Bounds from concavity in the Kondo lattice model on the distorted diamond chain at n = 2/9

Spin-½ electrons move on an infinite one-dimensional lattice with sites A, B and C in each cell. Each site i also has a localized spin ½, labelled i′. Each cell's bonds, with the far end's cell offset in brackets, are of two types:
  α (strong sides): A–B, C–A(1), with t = 1
  β (weak sides): A–C, B–A(1), with t = 0.5
Coordination numbers are 4 for A, and 2 for B and C.

  H = −Σ_bonds t T_ij + Σ_sites J_K S_i·S_i′,

with T_ij = Σ_σ (c†_iσ c_jσ + h.c.), n_i = n_i↑ + n_i↓ and S_i the spin at i. Here J_K = 6. There are n = 2/9 electrons per site, or 2/3 per cell, and e is the ground-state energy per site. What do energy bounds at other values of J_K prove about w = ⟨∂H/∂J_K⟩ per site, in any ground state at J_K = 6?

Bounds on e and w are rounded outwards (lower ones down, upper ones up), and a tiny safety margin can shift even round values. Gaps come from the printed numbers.

Here w = (1/3)⟨S_i·S_i′ on A⟩ + (2/3)⟨S_i·S_i′ on B and C⟩, averaged over equivalent terms. The ground state at J_K = 6 is a trial state at any other J_K, so e(J_K) ≤ e(6) + (J_K − 6)w. A lower bound at a larger J_K therefore limits w from below, and one at a smaller J_K from above.

Lower bounds come from Anderson's argument. In a symmetry-averaged state equivalent terms have equal means, so one cell of H − μ Σ n_i has the same mean as any cluster operator h with the same total coefficient for each type of term. That mean is at least the lowest level of h over all particle numbers. The equivalent sites are B ~ C. The coefficients are optimized on the sites A0 B0 C0, and then on A0 B0 C0 A1 B1, there with T_ij and S_i·S_j allowed on further pairs, in 3 s a point. Sites are named by position, so B1 is site B of cell 1. Upper bounds are from matrix-product states of bond dimension up to 56. The gap between the two is given relative to the energy that the upper bound gains over uncorrelated sites, filled at random so as to minimize just the on-site terms.

At J_K = 6, with sites numbered from 1 as listed, the coefficients on three sites, at μ = −5.91, round to
  h = −2 T_12 − T_13 + 6 S_1·S_1′ + 7.84 S_2·S_2′ + 4.16 S_3·S_3′ + 5.91 n_1 + 7.8 n_2 + 4.02 n_3.
With 0, 1, 2, … electrons the lowest levels are about 0.000, −0.003, 1.05, 3.67, 10.79, 21.19, 35.46. The proved minimum gives e ≥ [−0.0026 − 5.91 × 2/3]/3 = −1.3142. A separate certificate, not shown, has less rounded coefficients, and its own minimum over all particle numbers gives −1.3141.

At J_K = 12, the coefficients on three sites, at μ = −10.27, round to
  h = −2 T_12 − T_13 + 12 S_1·S_1′ + 15.86 S_2·S_2′ + 8.14 S_3·S_3′ + 10.27 n_1 + 13.61 n_2 + 6.93 n_3.
The levels are about 0.000, 0.005, 0.99, 3.54, 16.56, 35.80, 61.62. The proved minimum gives e ≥ [−0.0001 − 10.27 × 2/3]/3 ≥ −2.2823. A separate certificate with less rounded coefficients gives −2.2812.

The table's other lower bounds, including all those on 5 sites, come from separate certificates that are not shown. Unless stated otherwise, what follows uses the better lower bound in each row.
J_K | lower bound, 3 sites | lower bound, 5 sites | upper bound | uncorrelated sites | gap
0 | −0.4716 | −0.4715 | – | – | –
1.5 | −0.6472 | −0.6099 | – | – | –
3 | −0.8560 | −0.8166 | −0.7849 | −0.5000 | 11%
4.5 | −1.0807 | −1.0438 | – | – | –
6 | −1.3141 | −1.2795 | −1.2519 | −1.0000 | 11%
9 | −1.7934 | −1.7628 | – | – | –
12 | −2.2812 | −2.2533 | −2.2291 | −2.0000 | 11%
18 | −3.2677 | −3.2433 | – | – | –
24 | −4.2604 | −4.2380 | – | – | –

The chords from J_K = 6 are:
  to 0: w ≤ (−1.2519 + 0.4715)/6 ≤ −0.130
  to 1.5: w ≤ (−1.2519 + 0.6099)/4.5 ≤ −0.142
  to 3: w ≤ (−1.2519 + 0.8166)/3 ≤ −0.145
  to 4.5: w ≤ (−1.2519 + 1.0438)/1.5 ≤ −0.138
  to 9: w ≥ (−1.7628 + 1.2519)/3 ≥ −0.171
  to 12: w ≥ (−2.2533 + 1.2519)/6 ≥ −0.167
  to 18: w ≥ (−3.2433 + 1.2519)/12 ≥ −0.166
  to 24: w ≥ (−4.2380 + 1.2519)/18 ≥ −0.166
So −0.166 ≤ w ≤ −0.145, from J_K = 24 and 3. The trial state has −0.160 (uncertified). With three sites the range is −0.168 to −0.134. The short chord to 9 is not the best, and over so small a step the gap 0.0276 amounts to 0.0092 in w.

At J_K = 3 the best chords go to 9 and 1.5: w ≥ (−1.7628 + 0.7849)/6 ≥ −0.163 and w ≤ (−0.7849 + 0.6099)/1.5 ≤ −0.116, against −0.149 in the trial state.
At J_K = 12 the best chords go to 24 and 6: w ≥ (−4.2380 + 2.2291)/12 ≥ −0.168 and w ≤ (−2.2291 + 1.2795)/6 ≤ −0.158, against −0.165 in the trial state.
These two ranges overlap, so they do not prove that w changes at all. Concavity also fills in the table: e(7.5) is at least the average of −1.2795 and −1.7628, so at least −1.5212, and at most −1.2519 + 1.5 × (−0.145) ≤ −1.4694.